Electrons at fillings 1/6, 3/10 and 4/9 of graphene's N = 2 Landau level, between two metal gates

Spin-polarized electrons on the infinite plane are confined to graphene's N = 2 Landau level, with ν particles per flux quantum. Lengths are in magnetic lengths ℓ, and energies in e²/ℓ. Metal planes lie at distance 4 on both sides. The pair potential is v(r) = Σⱼ (−1)ʲ/√(r² + 64j²), summed over all integers j, with transform v̂(k) = 2π tanh(4k)/k. The level's form factor is F = 1 − (3/4)x + (1/16)x², with x = k². We bound ε, the least interaction energy per particle less the uniform mean field, in this projected model.

Bounds are rounded outwards: lower ones and their terms down, and upper ones (the trial states' energies) up. Gaps and percentages come from the printed numbers.

The guiding centres Rⱼ have a structure factor s = ⟨|Σⱼ exp(ik·Rⱼ)|²⟩/N ≥ 0, averaged over angles and without the mean density's peak. Write x = k² and [f] = ∫s f exp(−x/2) dx. A particle has on average aₘ = 2ν − 2(−1)ᵐ + [Lₘ] ≥ 0 partners of relative angular momentum m, with Laguerre's Lₘ(x). The statistics make aₘ = 0 for even m. With U = (1 − (3/4)x + (1/16)x²)² v̂/(4π), ε = ε₀ + [U]/2, where ε₀ = −½∫U exp(−x/2) dx = −0.27441, rounded down. Since s ≥ 0, any W ≤ U has [W] ≤ [U]. A certificate is a W whose moment the constraints bound from below. Interval arithmetic proves each inequality for all x > 0.

Those are the pair constraints. For three-fermion operators O, ⟨O†O + OO†⟩ ≥ 0 gives matrix conditions on the same unknowns. T2 is for a pair with odd m and a hole with angular momentum j about it, up to some m + j. Its diagonal is aₘ/4 + [ψ] ≥ 1, where ψ = 2(i!/(i + l)!) xˡ Lᵢ⁽ˡ⁾(x)² exp(−x/2), i = min(m, j) and l = |m − j|. T1 is for three particles, up to some total angular momentum, and starts with 3a₁ + a₃ ≥ 16 − 16/(3ν).

ν = 1/6.
W = 0.1382L₀ + 0.0467L₁ + 0.0759L₂ + 0.0601L₃ + 0.0308L₄ + 0.0073L₅ = 0.359 − 0.5385x + 0.514x²/2 − 0.2563x³/6 + 0.0673x⁴/24 − 0.0073x⁵/120 ≤ U

x | 0.5 | 1 | 1.4 | 2 | 5.3 | 7 | 13.3
U | 0.2882 | 0.0488 | 0.0022 | 0.0221 | 0.3229 | 0.2665 | 0.5935
W | 0.1488 | 0.0375 | 0.0021 | 0.0112 | 0.3228 | 0.2411 | 0.5872

So [W] = 0.2616 − 0.718ν + 0.0467a₁ + 0.0601a₃ + 0.0073a₅, and ε ≥ −0.27441 + 0.07096 = −0.20345.

ν = 3/10.
W = 0.07095L₀ + 0.04592L₂ + 0.0408L₃ + 0.02107L₄ + 0.00304L₅ = 0.18178 − 0.31372x + 0.32514x²/2 − 0.15548x³/6 + 0.03627x⁴/24 − 0.00304x⁵/120 ≤ U

x | 0.5 | 1 | 1.8 | 4 | 6.7 | 10 | 15.7
U | 0.2882 | 0.0488 | 0.0081 | 0.2500 | 0.2872 | 0.0099 | 2.706
W | 0.0624 | 0.0062 | 0.0081 | 0.2305 | 0.2872 | −0.0326 | 2.701

So [W] = 0.1882 − 0.36356ν + 0.0408a₃ + 0.00304a₅, and ε ≥ −0.27441 + 0.03956 = −0.23485.

ν = 4/9.
W = 0.0629L₀ + 0.0408L₂ + 0.0348L₃ + 0.0172L₄ + 0.0017L₅ = 0.1574 − 0.2633x + 0.2654x²/2 − 0.1206x³/6 + 0.0257x⁴/24 − 0.0017x⁵/120 ≤ U

x | 0.5 | 1 | 1.7 | 4 | 8.3 | 15 | 20.4
U | 0.2882 | 0.0488 | 0.0034 | 0.2500 | 0.1467 | 1.876 | 15.18
W | 0.0565 | 0.0078 | 0.0033 | 0.2006 | 0.1448 | 1.681 | 14.77

So [W] = 0.1688 − 0.3148ν + 0.0348a₃ + 0.0017a₅, and ε ≥ −0.27441 + 0.01444 = −0.25997.

Upper bounds come from Hartree–Fock states. Uniform occupation gives νε₀, and each density wave adds its direct energy less its exchange. Laughlin's 1/p state has aₘ = 0 for m < p, so its energy is at most the largest that the constraints then allow. One crystal with nearly the same aₘ as another is left out.

State | ν = 1/6 | ν = 3/10 | ν = 4/9
uniform occupation | −0.0457 | −0.0823 | −0.1219
stripes | −0.1484 (period 5.7) | −0.1858 (period 5.5) | −0.2123 (period 5.6)
triangular Wigner crystal | −0.1808 | −0.1877 | −0.1877
triangular crystal of 2-particle bubbles | −0.1272 | −0.2003 | −0.2138
Laughlin fluid | −0.0019 (1/5 with quasiholes) | 0.0168 (1/3 with quasiholes) | –
triangular crystal of 3-particle bubbles | – | −0.1642 | −0.2105
triangular crystal of 4-particle bubbles | – | −0.1190 | −0.1954
domains of Laughlin's 1/3 and 2/3 | – | – | 0.0051

Optimized lower bounds follow, first from the pair constraints up to a given m, and last with one group of them left out.

Constraints | ν = 1/6 | ν = 3/10 | ν = 4/9 | Time
s ≥ 0 alone | −0.2745 | −0.2745 | −0.2745 | –
m ≤ 1 | −0.2745 | −0.2745 | −0.2745 | 0.03 s
m ≤ 3 | −0.2478 | −0.2606 | −0.2708 | 0.06 s
m ≤ 5 | −0.2034 | −0.2349 | −0.2597 | 0.05 s
m ≤ 7 | −0.1971 | −0.2349 | −0.2578 | 0.06 s
m ≤ 11 | −0.1962 | −0.2345 | −0.2577 | 0.09 s
m ≤ 15 | −0.1960 | −0.2342 | −0.2574 | 0.1 s
m ≤ 19 | −0.1959 | −0.2340 | −0.2572 | 0.2 s
pairs and T1 to 15 | −0.1959 | −0.2340 | −0.2506 | 0.2 s
pairs and T2 to 4 | −0.1959 | −0.2340 | −0.2565 | 0.1 s
pairs and T2 to 10 | −0.1957 | −0.2306 | −0.2453 | 0.3 s
pairs and T1 to 15 and T2 to 16 | −0.1953 | −0.2257 | −0.2421 | 1.4 s
m ≤ 19 without the statistics' zeros | −0.1960 | −0.2346 | −0.2596 | –
m ≤ 19 without aₘ ≥ 0 | −0.2720 | −0.2724 | −0.2728 | –

With gaps relative to the best trial state's gain over uniform occupation:
At ν = 1/6, −0.1953 ≤ ε ≤ −0.1808 (11%); T1 and T2 close 4.0% of the gap that pairs leave.
At ν = 3/10, −0.2257 ≤ ε ≤ −0.2003 (22%); T1 and T2 close 25% of the gap that pairs leave.
At ν = 4/9, −0.2421 ≤ ε ≤ −0.2138 (31%); T1 and T2 close 35% of the gap that pairs leave.

The first amplitudes at the relaxations' optima are uncertified, and 0 means under 0.0005.

m | 1 | 3 | 5 | 7
pseudopotential Vₘ | 0.246 | 0.201 | 0.106 | 0.0676
ν = 1/6: aₘ with pair constraints | 0 | 0 | 0 | 0
with T1 and T2 | 0 | 0 | 0 | 0
in the best trial state | 0.002 | 0.05 | 0.29 | 0.81
ν = 3/10: aₘ with pair constraints | 0.55 | 0 | 0 | 5.56
with T1 and T2 | 0.61 | 0 | 1.38 | 1.50
in the best trial state | 1.02 | 0.20 | 0.74 | 1.33
ν = 4/9: aₘ with pair constraints | 1.49 | 0 | 1.91 | 4.73
with T1 and T2 | 1.45 | 0.39 | 2.61 | 1.66
in the best trial state | 1.26 | 1.22 | 1.98 | 2.29